An electron and a repulsive charge in a spherical cavity with a harmonic potential and a Neumann wall: Temple and Lehmann bounds

In effective atomic units, H = −½∇² + 1/r + 0.03125r² acts in the 3D continuum region r < 3, with ∂ψ/∂r = 0 at r = 3. Enclose E, the second level with ℓ = 1. Levels are counted within that sector.

Bounds, including intermediate ones, are rounded outwards (lower ones down, upper ones up). Gaps and percentages come from the printed numbers.

If E < ρ ≤ E₃, the third level, then (H − E)(H − ρ) ≥ 0. That gives Temple's E ≥ ⟨H⟩ − variance/(ρ − ⟨H⟩) whenever ⟨H⟩ < ρ. Since 1/r + 0.03125r² ≥ 0.594, and the third level without it is at least 4.708, E₃ ≥ 5.302. Rounding down, take ρ = 5.3.

Put r = 3x and write the radial function as r f(x). On 0 < x < 1,
  Hf = [−16x f″ − 64f′ + (96 + 81x³)f]/(288x).
The measure is x⁴ dx, and f needs f′(1) = −f(1). The first three basis functions are
  f₁ = 2 − x,  Hf₁ = (8/9)/x − 1/3 + (9/16)x² − (9/32)x³
  f₂ = 3x − 2x²,  Hf₂ = −(2/3)/x + 19/9 − (2/3)x + (27/32)x³ − (9/16)x⁴
  f₃ = 4x² − 3x³,  Hf₃ = −20/9 + (13/3)x − x² + (9/8)x⁴ − (27/32)x⁵
i, j | ⟨fᵢ, fⱼ⟩ | ⟨fᵢ, Hfⱼ⟩ | ⟨Hfᵢ, Hfⱼ⟩
1, 1 | 29/105 | 4843/20160 | 2918617/13685760
1, 2 | 1/4 | 25891/120960 | 11447087/63866880
2, 2 | 29/126 | 3193/15840 | 200267/1098240
1, 3 | 19/84 | 3187/16632 | ≈0.155860569
2, 3 | 19/90 | 41759/221760 | 24918031/138378240
3, 3 | 97/495 | 263167/1441440 | 260917/1317888

The 2×2 secular equation ε² − 3.69188ε + 2.44379 ≈ 0 has roots 0.86426 and 2.8277 (rounded up), so E ≤ 2.8277. Lehmann's vector, which maximizes the Temple bound, is near
  f = 31f₁ − 34f₂ = 62 − 133x + 68x²,
  Hf = (452/9)/x − 739/9 + (68/3)x + (279/16)x² − (1197/32)x³ + (153/8)x⁴,
with ⟨H⟩ ≈ 2.828 and variance 0.4636. Subtracting 0.4636/2.472 ≈ 0.188 gives E ≥ 2.640.
The 3×3 secular equation ε³ − 9.58595ε² + 24.0725ε − 14.2866 ≈ 0 has roots 0.86389, 2.7860 and 5.9362 (rounded up), so E ≤ 2.7860. Lehmann's vector is near
  f = 9f₁ + f₂ − 12f₃ = 18 − 6x − 50x² + 36x³,
  Hf = (22/3)/x + 232/9 − (158/3)x + (273/16)x² − (27/16)x³ − (225/16)x⁴ + (81/8)x⁵,
with ⟨H⟩ ≈ 2.7897 and variance 0.2437. Subtracting 0.2437/2.510 ≈ 0.0971 gives E ≥ 2.6926.

More polynomials close the gap, which is given relative to Δ = E₃ − E ≈ 2.88:
functions | Ritz upper | Temple with Ritz's vector | Lehmann lower | gap/Δ | seconds
2 | 2.83 | 2.64 | 2.64 | 0.066 | 0.002
3 | 2.786 | 2.690 | 2.693 | 0.032 | 0.004
4 | 2.7587 | 2.7523 | 2.7553 | 0.0012 | 0.004
5 | 2.7580 | 2.7562 | 2.7567 | 4.5e-4 | 0.007
7 | 2.7577827 | 2.7577743 | 2.7577768 | 2.0e-6 | 0.008
9 | 2.757782270 | 2.757782253 | 2.757782259 | 3.8e-9 | 0.01

The lower bound that each floor gives, with three functions (the last is min Hψ/ψ for a polynomial with two nodes):
floor | ρ | Lehmann
potential's minimum | 5.302 | 2.6934
local energy | 5.63 | 2.7047
At ρ = 5.3, raising the lower bound from 2.693 to 2.757782259 closes 70% of the 3-function gap.

Local-energy bounds on the lowest level at four values of ℓ:
ℓ | lower | upper
0 | 0.6505 | 0.6506
1 | 0.8638 | 0.8639
2 | 1.2332 | 1.2333
3 | 1.7400 | 1.7401
So E lies above the lowest levels of ℓ = 0, 1, 2 and 3.